An electron and a repulsive charge in a spherical cavity: hypervirial bounds

In effective atomic units, H = −½∇² + 1/r acts in the 3D continuum region r < 2, with ψ = 0 at r = 2. Use moments of the density to locate E, the lowest level with ℓ = 2, and its force on the wall at r = R = 2, meaning −∂E/∂R at fixed potential. Levels are counted within that sector.

Bounds, including intermediate ones, are rounded outwards (lower ones down, upper ones up), and the e at which the search starts is rounded down. Gaps come from the printed numbers.

With r = 2x and e = 8E, u = r × (radial function) obeys −u″ + Qu = eu, where Q = 6/x² + 4/x. Let ∫u² dx = 1 and w = u′(1)². For g(0) = 0, the commutator with g∂ + ∂g gives ⟨Dg⟩ = g(1)w, where Dg = ½g‴ + 2(e − Q)g′ − Q′g. So
  g = x: w = 2e − 4⟨1/x⟩
  g = x²: w = 4e⟨x⟩ − 12⟨1/x⟩ − 12
  g = x³: w = 6e⟨x²⟩ − 21 − 20⟨x⟩
  g = x⁴: w = 8e⟨x³⟩ − 24⟨x⟩ − 28⟨x²⟩
  g = x⁵: w = 10e⟨x⁴⟩ − 18⟨x²⟩ − 36⟨x³⟩
  g = x⁶: w = 12e⟨x⁵⟩ − 44⟨x⁴⟩
  g = x⁷: w = 14e⟨x⁶⟩ + 33⟨x⁴⟩ − 52⟨x⁵⟩
  g = x⁸: w = 16e⟨x⁷⟩ + 84⟨x⁵⟩ − 60⟨x⁶⟩
If Dg > 0 inside and g(1) ≤ 0, the two sides have opposite signs, so no level has that e. Dg is linear in e, so checking two energies excludes all between. The windows below are placed knowing the levels, from local-energy bounds.

Since 1/r ≥ 0.5, and the lowest level without it is at least 4.152, E ≥ 4.652. The search therefore starts at e = 37.

g = 2x − x² − 82x³ + 476x⁴ − 1183x⁵ + 1468x⁶ − 891x⁷ + 211x⁸ has g(1) = 0 and
  x·Dg = e(4x − 4x² − 492x³ + 3808x⁴ − 11830x⁵ + 17616x⁶ − 12474x⁷ + 3376x⁸) + 4 + 1734x − 9784x² + 7966x³ + 42588x⁴ − 93995x⁵ + 64056x⁶ − 12660x⁷.
At e = 37 that is 4 + 1882x − 9932x² − 10238x³ + 183484x⁴ − 531705x⁵ + 715848x⁶ − 474198x⁷ + 124912x⁸, which stays above 0.76 on 0 < x < 1, coming closest near x = 0.89.
At e = 37.5 that is 4 + 1884x − 9934x² − 10484x³ + 185388x⁴ − 537620x⁵ + 724656x⁶ − 480435x⁷ + 126600x⁸, which stays above 0.27 on 0 < x < 1, coming closest near x = 0.68.
This excludes 37 ≤ e ≤ 37.5.

g = x − 15x² + 96x³ − 330x⁴ + 635x⁵ − 679x⁶ + 376x⁷ − 84x⁸ has g(1) = 0 and
  x·Dg = e(2x − 60x² + 576x³ − 2640x⁴ + 6350x⁵ − 8148x⁶ + 5264x⁷ − 1344x⁸) + 176 − 1836x + 6000x² − 2190x³ − 22860x⁴ + 42284x⁵ − 26608x⁶ + 5040x⁷.
At e = 52 that is 176 − 1732x + 2880x² + 27762x³ − 160140x⁴ + 372484x⁵ − 450304x⁶ + 278768x⁷ − 69888x⁸, which stays above 0.34 on 0 < x < 1, coming closest near x = 0.53.
At e = 63 that is 176 − 1710x + 2220x² + 34098x³ − 189180x⁴ + 442334x⁵ − 539932x⁶ + 336672x⁷ − 84672x⁸, which stays above 0.15 on 0 < x < 1, coming closest near x = 0.46.
This excludes 52 ≤ e ≤ 63.

Local-energy bounds show that the lowest level is the only one between e = 37.5 and 52, with the next Δ ≈ 51.1 higher. For each degree of g, linear programs extend chains of excluded windows inwards from those two values until the steps become small, each aimed part of the way to the known level and checked exactly. On what is left, any g with g(1) = 1 puts w between the extremes of Dg.
degree | new windows | e ≥ | e ≤ | gap/Δ | w ≥ | w ≤ | seconds
4 | 0 | 37 | 52 | 0.29 | 68 | 98 | 0.05
6 | 0 | 37 | 52 | 0.29 | 68 | 98 | 0.08
8 | 9 | 38.0 | 41.2 | 0.063 | 69.8 | 75.7 | 0.2
10 | 14 | 39.55 | 40.00 | 0.0088 | 72.70 | 73.55 | 0.4
12 | 11 | 39.660 | 39.709 | 9.6e-4 | 72.903 | 72.994 | 0.5
14 | 14 | 39.6930 | 39.6970 | 7.8e-5 | 72.9644 | 72.9721 | 0.8
The best of these give 4.96162 ≤ E ≤ 4.96213, and the force w/(2R³) = w/16 lies between 4.56027 and 4.56076.

The eigenfunction has e ≈ 39.69, ⟨1/x⟩ ≈ 1.605, ⟨x⟩ ≈ 0.6565 and ⟨x²⟩ ≈ 0.4497 (uncertified), so the first relation reads w ≈ 79.38 − 6.42 ≈ 73.0.